A one-dimensional complex A₂B₂ with contact forces

The real line holds two bosons A of mass 4 and charge −1 and two bosons B of mass 9 and charge 1. H = Σpᵢ²/2mᵢ + Σgᵢⱼδ(xᵢ − xⱼ) over six pairs (ħ = 1), with the charges' products g(AA) = 1, g(AB) = −1 and g(BB) = 1. Is A₂B₂ stable, and where is the bottom E of its spectrum?

Decimal bounds, including those on the margin of stability, are rounded outwards (lower ones down, upper ones up). Percentages come from the printed bounds.

A pair of reduced mass μ has the cusp exp(−κ|x|), with κ = −μg: κ(AA) = −1 × 2 = −2, κ(AB) = 1 × 36/13 = 36/13 and κ(BB) = −1 × 9/2 = −9/2. So AB is bound at −½ × 36/13 × 1 = −18/13.

Hall–Post: the internal kinetic energy is the sum of the pairs' relative ones with weights (mᵢ + mⱼ)/26, and each weight divides that pair's energy. Dropping the AA and BB repulsion leaves E ≥ −4 × (18/13)/(1/2) = −144/13 ≥ −11.0770.

Barta: E is at least the least Hψ/ψ of any positive ψ. The product ψ of the six cusps cancels every δ, and decays in each gap at the rate a = Σκ of the pairs spanning it. With vᵢ = −∂ᵢ ln ψ/mᵢ, the four orderings up to reflection have
ordering | a | v | Hψ/ψ = −Σ½mv²
AABB | 46/13, 144/13, 27/26 | −23/26, −49/26, 29/26, 3/26 | −529/338 − 2401/338 − 7569/1352 − 81/1352 = −745/52
ABAB | 46/13, −25/26, 27/26 | −23/26, 1/2, −1/2, 3/26 | −529/338 − 9/8 − 1/2 − 81/1352 = −13/4
ABBA | 46/13, −25/26, 46/13 | −23/26, 1/2, −1/2, 23/26 | −529/338 − 9/8 − 9/8 − 529/338 = −3637/676
BAAB | 27/26, −25/26, 27/26 | −3/26, 1/2, −1/2, 3/26 | −81/1352 − 1/2 − 1/2 − 81/1352 = −757/676
The least value, in AABB, proves E ≥ −745/52 ≥ −14.3270. The rate between AB and AB is −25/26, so ψ is not normalizable and is no trial state.

The v need not be a gradient. Squaring ∂ᵢ + mᵢvᵢ proves E ≥ −max Σ½mv² whenever the separation speeds of two neighbours, before and after their exchange, add up to at least −2g: −2 for AA, 2 for AB and −2 for BB. The optimum rounds to this, with v reversed and negated in mirror images.
ordering | v | Σ½mv²
AABB | −0.19, −1.19, 0.62, 0 | 4.6342
ABAB | −1.07, −0.21, −0.02, 0.69 | 4.6315
ABBA | −0.89, 0.4, −0.4, 0.89 | 4.6084
BAAB | −0.64, 0.5, −0.5, 0.64 | 4.6864
In AABB, for instance, AA has 2 × (−1) = −2, AB has 1.81 + 0.19 = 2 with ABAB and BB has 2 × (−0.62) = −1.24. Hence E ≥ −4.6864.

For an upper bound, let the rate in a gap depend freely on the two groups that it separates: a = 3.6 for A–AB₂, 3.7 for B–A₂B, 9.3 for A₂–B₂ and 2.3 for AB–AB.
ordering | probability, rounded to sum to 1 | v | Σ½mv² | contacts Σga
AABB | 0.1100 | −0.9, −1.425, 28/45, 37/90 | 8.184 | 3.6 − 9.3 + 3.7 = −2
ABAB | 0.4449 | −0.9, 13/90, −0.35, 37/90 | 2.719 | −3.6 − 2.3 − 3.7 = −9.6
ABBA | 0.2286 | −0.9, 13/90, −13/90, 0.9 | 3.428 | −3.6 + 2.3 − 3.6 = −4.9
BAAB | 0.2165 | −37/90, 0.35, −0.35, 37/90 | 2.011 | −3.7 + 2.3 − 3.7 = −5.1
The unrounded entries give E ≤ −3.3858, and sums of 3, 8 and 24 such functions, with identical particles told apart and then symmetrized, give −3.4953, −3.5917 and −3.6294 (1.4 s).

Against E ≤ −3.6294, relative gaps are 205% for Hall–Post, 295% for Barta and 28% for the unrounded v, whose bound is −4.6325 (10 ms). Dropping the AA repulsion lowers that to −5.963. Dropping the BB repulsion lowers that to −5.451. Uncertified, the optimum's multipliers (and the trial state) give probability 0.299 (0.451) to ABAB, 0.259 (0.216) to ABBA and 0.112 (0.170) to BAAB, the trial state's three likeliest orderings, while ⟨δ⟩ is 0.67 (0.92) for AA, 2.48 (2.24) for AB and under 0.01 (0.79) for BB.

The same bound on the fragments gives thresholds of at least −2.8574 for A + AB₂, −36/13 for AB + AB, at least −2.1954 for B + A₂B and 0 for A₂ + B₂. So A₂B₂ is stable, by at least 0.7720, or about 21% of |E|.